15 spin-polarized fermions on Haldane's sphere at 2l = 21 with dipolar repulsion

N = 15 spin-polarized fermions share the 22 orbitals of one Landau level on a sphere, a finite shell with l = 21/2. That is one flux quantum below the value 2l = (5/3) N − 3 of the Read–Rezayi ν = 3/5 state. With n_m the number of pairs of angular momentum 2l − m (m odd), and Haldane's pseudopotentials V_m as coefficients,
H = 2.483 n₁ + 0.3341 n₃ + 0.1579 n₅ + 0.101 n₇ + 0.0745 n₉ + 0.06 n₁₁ + 0.0512 n₁₃ + 0.0457 n₁₅ + 0.0422 n₁₇ + 0.0402 n₁₉ + 0.0394 n₂₁.
These are the rounded values for 10/r³ in the n = 0 Landau level, with r the chord in magnetic lengths ℓ and radius √(21/2). There is no neutralizing background. Bound the ground-state energy E.

Bounds are rounded outwards (lower ones down, upper ones up), and the certificate's constant down. Gaps come from the printed numbers.

The 11 numbers n_m ≥ 0 sum to 105. Spread evenly over the pair states they give 57.96, the mean energy of all 170,544 states. The occupations 1001111111100001111110 of the L_z orbitals give E ≤ 52.25. An unrestricted determinant (0.1 s) gives E ≤ 51.01. The best vector in 4,672 occupation states (1 s) gives E ≤ 49.47. Gaps to the best upper bound are given as shares of the 8.49 gained below that mean.

Minimizing ⟨H⟩ over mean n_m, under conditions that every state obeys, bounds E from below. The rank-k density multipole has the square G_k = 15 + 2 Σ R_k(m) n_m ≥ 0, where the 6j symbol in R_k(m) = 22(−1)^m{21/2 21/2 21−m; 21/2 21/2 k} makes it a polynomial in x = (21 − m)(22 − m)/241.5 − 1: R₁ = x, R₂ = (483 x² + 2 x − 161)/320. The seven holes form h_m = n_m − (4/11) w_m ≥ 0 pairs in a channel of w_m states, so n₁ ≥ 164/11, n₃ ≥ 148/11, n₅ ≥ 12 and so on.
With G₁ alone, the minimum 11.97 has n₅ ≈ 24.13 and n₇ ≈ 80.87, where R₁ ≈ 0.126, −0.130 and G₁ = 0. Dually, with rounded multipliers, every V_m ≥ 0.1299 + 0.2216 R₁, and Σ R_k n_m ≥ −7.5, so E ≥ 105·0.1299 − 7.5·0.2216 ≥ 11.97.
With G₁ and G₂ alone, the minimum 18.03 has n₃ ≈ 24.97, n₅ ≈ 55.17 and n₂₁ ≈ 24.86, where R₂ ≈ −0.239, −0.478, 1.000 and G₁ = G₂ = 0. Dually, again with rounded multipliers, every V_m ≥ 0.2180 + 0.4139 R₁ + 0.2352 R₂, so E ≥ 105·0.2180 − 7.5·0.6491 ≥ 18.02.
With G₁, …, G₃ alone, the minimum 27.54 has n₁ ≈ 3.03, n₃ ≈ 51.42, n₁₁ ≈ 27.53 and n₁₃ ≈ 23.01, where R₃ ≈ −0.083, −0.454, 0.420, 0.197 and G₁ = G₂ = G₃ = 0.
With G₁, …, G₄ alone, the minimum 37.97 has n₁ ≈ 8.58, n₃ ≈ 38.87, n₉ ≈ 29.45, n₁₁ ≈ 18.69 and n₂₁ ≈ 9.41, where R₄ ≈ −0.362, −0.180, −0.010, −0.349, 1.000 and G₁ = G₂ = G₃ = G₄ = 0.
Each row gives the bound, and the multipole that its minimum violates most, both from unrounded n_m.
conditions | E ≥ | gap | worst multipole | time
G_k, k ≤ 1 | 11.97 | 442% | G₂ = −85 | <1 ms
G_k, k ≤ 2 | 18.03 | 370% | G₃ = −79 | <1 ms
G_k, k ≤ 3 | 27.54 | 258% | G₄ = −44 | 1 ms
G_k, k ≤ 4 | 37.97 | 135% | G₁₁ = −31 | 1 ms
G_k, k ≤ 5 | 39.37 | 119% | G₈ = −27 | 2 ms
G_k, k ≤ 6 | 39.37 | 119% | G₈ = −27 | 2 ms
G_k, k ≤ 8 | 39.56 | 117% | G₉ = −30 | 3 ms
G_k, k ≤ 10 | 40.39 | 107% | G₁₁ = −17 | 4 ms
G_k, k ≤ 12 | 42.37 | 84% | G₁₅ = −4.1 | 5 ms
G_k, k ≤ 16 | 42.48 | 82% | all ≥ 0 | 6 ms
all G_k, holes | 49.05 | 4.9% | all ≥ 0 | 10 ms

A rounded certificate for the full linear program subtracts
0.2047 G₁ + 0.128 G₂ + 0.0357 G₃ + 0.0005 G₆ + 0.0084 G₁₂ + 0.0175 G₁₃ + 0.0094 G₁₄ + 1.841 h₁ + 0.0042 h₉ + 0.0081 h₁₁
from H, leaving the constant 21.48467 and pair energies ≥ 0.26246. So E ≥ 105·0.26246 + 21.48467 ≥ 49.04. The best trial state's excess of 0.43 over that sits, by unrounded values, in G₃ (26%), G₂ (22%), G₁₃ (16%), G₁ (10%), G₁₄ (9%) and G₁₂ (8%), with the other 9% in smaller terms. The unrounded certificate, which isn't printed, proves the stronger 49.05.

For cubic O, O†O + OO† has no three-body part, so it constrains the n_m too. Its positivity for O = a†a†a† (T1: 27 blocks up to 4×4, 50 ms) leaves the bound as it is. Adding O = a†a†a (T2: 31 blocks up to 11×11, 0.2 s) gives 49.30 (gap 2.0%). In all, 49.30 ≤ E ≤ 49.47, with the lower bound from the run with T2, whose own certificate isn't printed.

The mean n_m for m ≤ 19 at each optimum, and the structure factor from all the unrounded n_m (uncertified):
m | x | spread evenly | linear program | + T1, T2 | best trial
1 | 0.74 | 18.64 | 14.91 | 14.91 | 14.91
3 | 0.42 | 16.82 | 14.36 | 16.91 | 18.08
5 | 0.13 | 15.00 | 24.54 | 18.67 | 16.82
7 | −0.13 | 13.18 | 11.43 | 13.59 | 13.59
9 | −0.35 | 11.36 | 9.09 | 10.80 | 11.26
11 | −0.54 | 9.55 | 7.64 | 8.87 | 9.41
13 | −0.70 | 7.73 | 8.37 | 7.63 | 7.69
15 | −0.83 | 5.91 | 8.49 | 5.98 | 6.02
17 | −0.92 | 4.09 | 3.37 | 4.66 | 4.29
19 | −0.98 | 2.27 | 2.38 | 2.43 | 2.44
G_k/15 for k = 1, …, 12, linear program: 0, 0, 0, 0.87, 1.14, 0, 0.08, 0.54, 0.72, 0.90, 0.24, 0.
+ T1, T2: 0.00, 0.03, 0.14, 0.77, 0.68, 0.42, 0.38, 0.44, 0.51, 0.43, 0.32, 0.21.
Best trial: 0.01, 0.05, 0.20, 0.61, 0.64, 0.55, 0.47, 0.43, 0.39, 0.34, 0.29, 0.26.

Adding ⟨H⟩ ≤ 49.47 and extremizing each quantity proves that every ground state has 14.90 ≤ ⟨n₁⟩ ≤ 15.00, 16.62 ≤ ⟨n₃⟩ ≤ 18.71, 3.15 ≤ ⟨G₅⟩ ≤ 16.80 and G₁ ≤ 0.835. As L(L + 1) = 120.75 G₁, its angular momentum is L ≤ 19/2, out of a possible 105/2.